Ground-state bootstrap of a double well coupled to two harmonic modes

On the whole of ℝ³, with ħ = 1, H = ½(p_x² + p_y² + p_z²) + V and
  V = (x² − 1)² + 3(y − x/2)² + 3(z − x)².
Bound the ground energy E₀ on both sides.

Bounds, including derived ones, are rounded outwards (lower ones down, upper ones up). Widths, growth factors and percentages come from the printed numbers, and keep two significant digits.

Expanded, V = x⁴ + 1.75x² − 3xy − 6xz + 3y² + 3z² + 1. The ground state is invariant under (x, y, z) → (−x, −y, −z). The partial derivatives of V are
  V_x = 4x³ + 3.5x − 3y − 6z
  V_y = −3x + 6y
  V_z = −6x + 6z
Stationarity, ⟨[H, O]⟩ = 0, gives
  O = xp_x: ⟨p_x²⟩ = 4⟨x⁴⟩ + 3.5⟨x²⟩ − 3⟨xy⟩ − 6⟨xz⟩
  O = yp_y: ⟨p_y²⟩ = −3⟨xy⟩ + 6⟨y²⟩
  O = zp_z: ⟨p_z²⟩ = −6⟨xz⟩ + 6⟨z²⟩
  O = xp_y − yp_x: −4⟨x³y⟩ − 3⟨x²⟩ + 2.5⟨xy⟩ + 3⟨y²⟩ + 6⟨yz⟩ = 0
  O = xp_z − zp_x: −4⟨x³z⟩ − 6⟨x²⟩ + 2.5⟨xz⟩ + 3⟨yz⟩ + 6⟨z²⟩ = 0
So E₀ = ⟨ε⟩, with ε = 3x⁴ + 3.5x² − 6xy − 12xz + 6y² + 6z² + 1.

Every state has ⟨O†O⟩ ≥ 0, and the ground state also has ⟨O†[H, O]⟩ ≥ 0, as O cannot lower its energy. For O = ∂_x + W, with a polynomial W, these are ⟨P⟩ ≥ 0 and ⟨N⟩ ≥ 0, where
  P = xV_x + W² − W_x, N = ½V_xx − 2WV_x + 0.5|∇W|², and likewise in the other variables.

From below:
  O = ∂_x + 2.1x − 0.7y − 1.5z: P₁ = 4x⁴ + 7.91x² − 5.94xy − 12.3xz + 0.49y² + 2.1yz + 2.25z² − 2.1
  O = ∂_y − 0.7x + 2.2y − 0.3z: P₂ = 0.49x² − 6.08xy + 0.42xz + 10.84y² − 1.32yz + 0.09z² − 2.2
  O = ∂_z − 1.5x − 0.3y + 1.8z: P₃ = 2.25x² + 0.9xy − 11.4xz + 0.09y² − 1.08yz + 9.24z² − 1.8
  ε − 0.5P₁ − 0.5P₂ − 0.5P₃ = x⁴ − 1.825x² − 0.44xy − 0.36xz + 0.29y² + 0.15yz + 0.21z² + 4.05
This equals 2.95 + Σ vᵀGv, where the positive pivots of G's Gaussian elimination show that it is a sum of squares:
  v = (x², 1), G = [1, −1.0375; −1.0375, 1.1], pivots ≈ 1.0, 0.024
  v = (z, y, x), G = [0.21, 0.075, −0.18; 0.075, 0.29, −0.22; −0.18, −0.22, 0.25], pivots ≈ 0.21, 0.26, 0.0036
Hence E₀ ≥ 2.95.

Give weight 1 to x and weight 2 to y, z and each momentum. Both conditions, for all O up to a total weight, and stationarity, for products of two such O, form a semidefinite program in the moments. Its least and greatest ⟨H⟩ bound E₀, and its duals are checked exactly. The width between the bounds is relative to the zero-point energy, E₀ − min V ≈ 3.80.

constraints | free moments | lower | upper | width | seconds
⟨V⟩ with position moments only | 7 | 0 | none | — | 0.02
weight 2, without ⟨O†[H, O]⟩ ≥ 0 | 6 | 3.12 | none | — | 0.02
weight 2 (8 operators) | 6 | 3.12 | 3.97 | 0.22 | 0.04
weight 3 (14 operators) | 15 | 3.735 | 3.97 | 0.062 | 0.07
weight 4 (35 operators) | 31 | 3.8021 | 3.832 | 0.0079 | 0.2
weight 5 (56 operators) | 69 | 3.803278 | 3.80379 | 1.3×10⁻⁴ | 1
weight 6 (112 operators) | 107 | 3.80331956 | 3.80331966 | 2.6×10⁻⁸ | 14

Trial states give E₀ ≤ 4.30 (Hartree product) and E₀ ≤ 3.80331990 (24 oscillator states a variable). The bootstrap's upper bound passes the first at weight 2.

With constraints left out at weight 5, each bound's distance from the opposite end of the best interval, [3.80331956, 3.80331966], grows by the factor in brackets:

restriction | lower | upper
no O above weight 2 mixes variables | 3.792 (×270) | 3.897 (×200)
no O above weight 2 mixes three variables | 3.803223 (×2.3) | 3.80393 (×1.3)
⟨O†[H, O]⟩ ≥ 0 only to weight 4, stationarity kept | 3.8021 (×29) | 3.832 (×61)
no O of weight 5 acts on x | 3.8021 (×29) | 3.832 (×61)
no O of weight 5 acts on z | 3.80312 (×4.8) | 3.8048 (×3.1)

The same constraints bound other means. The further columns are uncertified.

mean of | certified at weight 5 | a loose optimum at weight 2, without ⟨O†[H, O]⟩ ≥ 0 | Hartree product state
x² | [0.55940, 0.56002] | 1.03 | 0.72
y² | [0.30556, 0.30576] | 0.42 | 0.35
z² | [0.60990, 0.61065] | 1.06 | 0.77
xy | [0.22198, 0.22233] | 0.45 | 0.28
yz | [0.20288, 0.20327] | 0.43 | 0.28
xz | [0.44397, 0.44466] | 0.90 | 0.57
x⁴ | [0.6707, 0.6718] | 1.06 | 0.86
p_x² | [1.3109, 1.3120] | 1.08 | 1.71

The covariance of x and y is in [0.22198, 0.22233], so they are correlated. The variance of z is at least 0.609, so the dipole sum rule makes its polarizability at least 4 × 0.609² ≥ 1.483. A Gaussian with variances 0.14, 0.2 and 0.2, centred at (0.75, 0.38, 0.75), gives E₀ ≤ 4.311, above the best upper bound by 13% of the zero-point energy.